Ground-state bootstrap of a loop of three Josephson junctions

Superconducting islands 1 and 2 and the ground, 0, are joined by the junctions 1–0, 1–2 (area 0.5) and 2–0. A junction of the default area, 1, has capacitance C and Josephson energy 10, in units of e²/2C. A further capacitance C joins each of 1–0 and 2–0. H = 4nᵀc⁻¹n + V, where c is the capacitance matrix in units of C, nⱼ = −i ∂/∂φⱼ counts Cooper pairs, with no cut-off, and
  V = −10 cos φ₁ − 10 cos φ₂ − 5 cos(φ₁ − φ₂).
Bound the ground energy E₀ on both sides.

Bounds, including derived ones, are rounded outwards (lower ones down, upper ones up). Gaps and growth factors come from the printed numbers.

Here c = [2.5, −0.5; −0.5, 2.5], so the charging energy is (5n₁² + 2n₁n₂ + 5n₂²)/3. The ground state is invariant under (φ₁, φ₂) → (−φ₁, −φ₂) and (φ₁, φ₂) → (φ₂, φ₁). For an angle θ, write i[H, θ] = 2κm with [θ, m] = i, and V′ = i[m, V]. The stationarity of m sin tθ is the recursion 2κt⟨m cos tθ m⟩ = ⟨V′ sin tθ⟩ − ½κt³⟨cos tθ⟩. For instance, at t = 1:
  θ = φ₁: κ = 5/3, m = n₁ + 0.2n₂, V′ = 10 sin φ₁ + 2 sin φ₂ + 4 sin(φ₁ − φ₂)
    ⟨m cos θ m⟩ = 1.5 − 0.25⟨cos φ₁⟩ + 0.6⟨cos φ₂⟩ − 1.5⟨cos 2φ₁⟩ − 0.3⟨cos(φ₁ + φ₂)⟩ + 0.3⟨cos(φ₁ − φ₂)⟩ − 0.6⟨cos(2φ₁ − φ₂)⟩
  θ = φ₁ − φ₂: κ = 8/3, m = 0.5n₁ − 0.5n₂, V′ = 5 sin φ₁ − 5 sin φ₂ + 5 sin(φ₁ − φ₂)
    ⟨m cos θ m⟩ = (15 + 15⟨cos φ₁⟩ + 15⟨cos φ₂⟩ − 8⟨cos(φ₁ − φ₂)⟩ − 15⟨cos(2φ₁ − φ₂)⟩ − 15⟨cos(φ₁ − 2φ₂)⟩ − 15⟨cos(2φ₁ − 2φ₂)⟩)/32

For a real periodic F, H is the local energy ε = (H exp F)/exp F plus a positive form in the operators ∂ⱼ − ∂ⱼF. Take
  F = 1.5 cos φ₁ + 1.5 cos φ₂ + 0.5 cos(φ₁ − φ₂)
  ∂₁F = −1.5 sin φ₁ − 0.5 sin(φ₁ − φ₂)
  ∂₂F = −1.5 sin φ₂ + 0.5 sin(φ₁ − φ₂)
  ε = (−98 − 204 cos φ₁ − 204 cos φ₂ + 45 cos 2φ₁ + 18 cos(φ₁ + φ₂) − 106 cos(φ₁ − φ₂) + 45 cos 2φ₂ + 24 cos(2φ₁ − φ₂) + 24 cos(φ₁ − 2φ₂) + 8 cos(2φ₁ − 2φ₂))/24
A sum of squares proves ε ≥ −18.92, so E₀ ≥ −18.92. With more harmonics,
  F = 1.81 cos φ₁ + 1.81 cos φ₂ − 0.05 cos 2φ₁ + 0.9 cos(φ₁ − φ₂) − 0.05 cos 2φ₂ − 0.09 cos(2φ₁ − φ₂) − 0.09 cos(φ₁ − 2φ₂)
  ε = (−396812 − 513400 cos φ₁ − 513400 cos φ₂ + 153579 cos 2φ₁ + 77492 cos(φ₁ + φ₂) − 162878 cos(φ₁ − φ₂) + 153579 cos 2φ₂ − 18100 cos 3φ₁ − 4160 cos(2φ₁ + φ₂) + 96140 cos(2φ₁ − φ₂) − 4160 cos(φ₁ + 2φ₂) + 96140 cos(φ₁ − 2φ₂) − 18100 cos 3φ₂ + 500 cos 4φ₁ − 36522 cos(3φ₁ − φ₂) + 200 cos(2φ₁ + 2φ₂) + 45052 cos(2φ₁ − 2φ₂) − 36522 cos(φ₁ − 3φ₂) + 500 cos 4φ₂ + 1620 cos(4φ₁ − φ₂) − 18900 cos(3φ₁ − 2φ₂) − 18900 cos(2φ₁ − 3φ₂) + 1620 cos(φ₁ − 4φ₂) + 1701 cos(4φ₁ − 2φ₂) + 2430 cos(3φ₁ − 3φ₂) + 1701 cos(2φ₁ − 4φ₂))/60000
Now ε ≥ −18.56, so E₀ ≥ −18.56.

At level L, an operator O combines products of up to L of V's exponentials, and of up to L − 1 with one nⱼ. Every state has ⟨O†O⟩ ≥ 0, and the ground state is stationary and has ⟨O†[H, O]⟩ ≥ 0 too. The least and greatest ⟨H⟩ that they allow bound E₀, by exactly checked semidefinite duals. The gap is from the lower bound to the best trial energy, relative to the zero-point energy, E₀ − min V ≈ 6.57.

L | operators | lower, from ⟨O†O⟩ alone | lower | upper | gap | seconds
1 | 9 | −18.82 | −18.78 | none | 0.053 | 0.1
2 | 33 | −18.444 | −18.4355 | −17.60 | 3.1×10⁻⁴ | 0.3
3 | 75 | −18.43430 | −18.433498 | −18.419 | 7.0×10⁻⁶ | 2

Trial states give E₀ ≤ −18.21 (a product state) and E₀ ≤ −18.433452 (all |nⱼ| ≤ 15). With constraints left out at level 2:

restriction | lower | distance from the best trial energy grows by
only multiples of one term's angle | −18.4359 | ×1.2
⟨O†[H, O]⟩ ≥ 0 only at level 1, stationarity kept | −18.444 | ×5.2
no product of two exponentials | −18.450 | ×8.1
no new operator uses φ₁ or φ₂ | −18.56 | ×62
no new operator uses φ₁ − φ₂ | −18.4361 | ×1.3

The constraints bound other means too. The last two columns are uncertified.

mean of | certified at level 2, with ⟨H⟩ ≤ the trial energy | an optimum of ⟨O†O⟩ ≥ 0 at level 1 | product state
cos φ₁ | [0.87433, 0.87458] | 0.87 | 0.88
cos(φ₁ − φ₂) | [0.81991, 0.82032] | 0.82 | 0.77
n₁² | [0.9978, 0.9997] | 0.88 | 0.97
n₁n₂ | [−0.2608, −0.2595] | −0.22 | 0 within 10⁻⁴

O = −sin φ₁ − sin φ₂ has zero mean, ⟨O[H, O]⟩ ≤ 3.155 and ⟨O²⟩ ≥ 0.52, so E₁ − E₀ ≤ 6.068 (diagonalization gives 5.902). With a flux phase of π/2 on junction 1–2 instead, level 2 and a trial state put E₀ in [−15.9480, −15.9462], higher by at least 2.48. With a flux phase of π on junction 1–2 instead, level 2 and a trial state put E₀ in [−11.0908, −11.0832], higher by at least 7.34. The harmonic approximation min V + ½Σω, with min V ≈ −25 and ω ≈ 6.32, 7.30, gives −18.19, which is provably too high.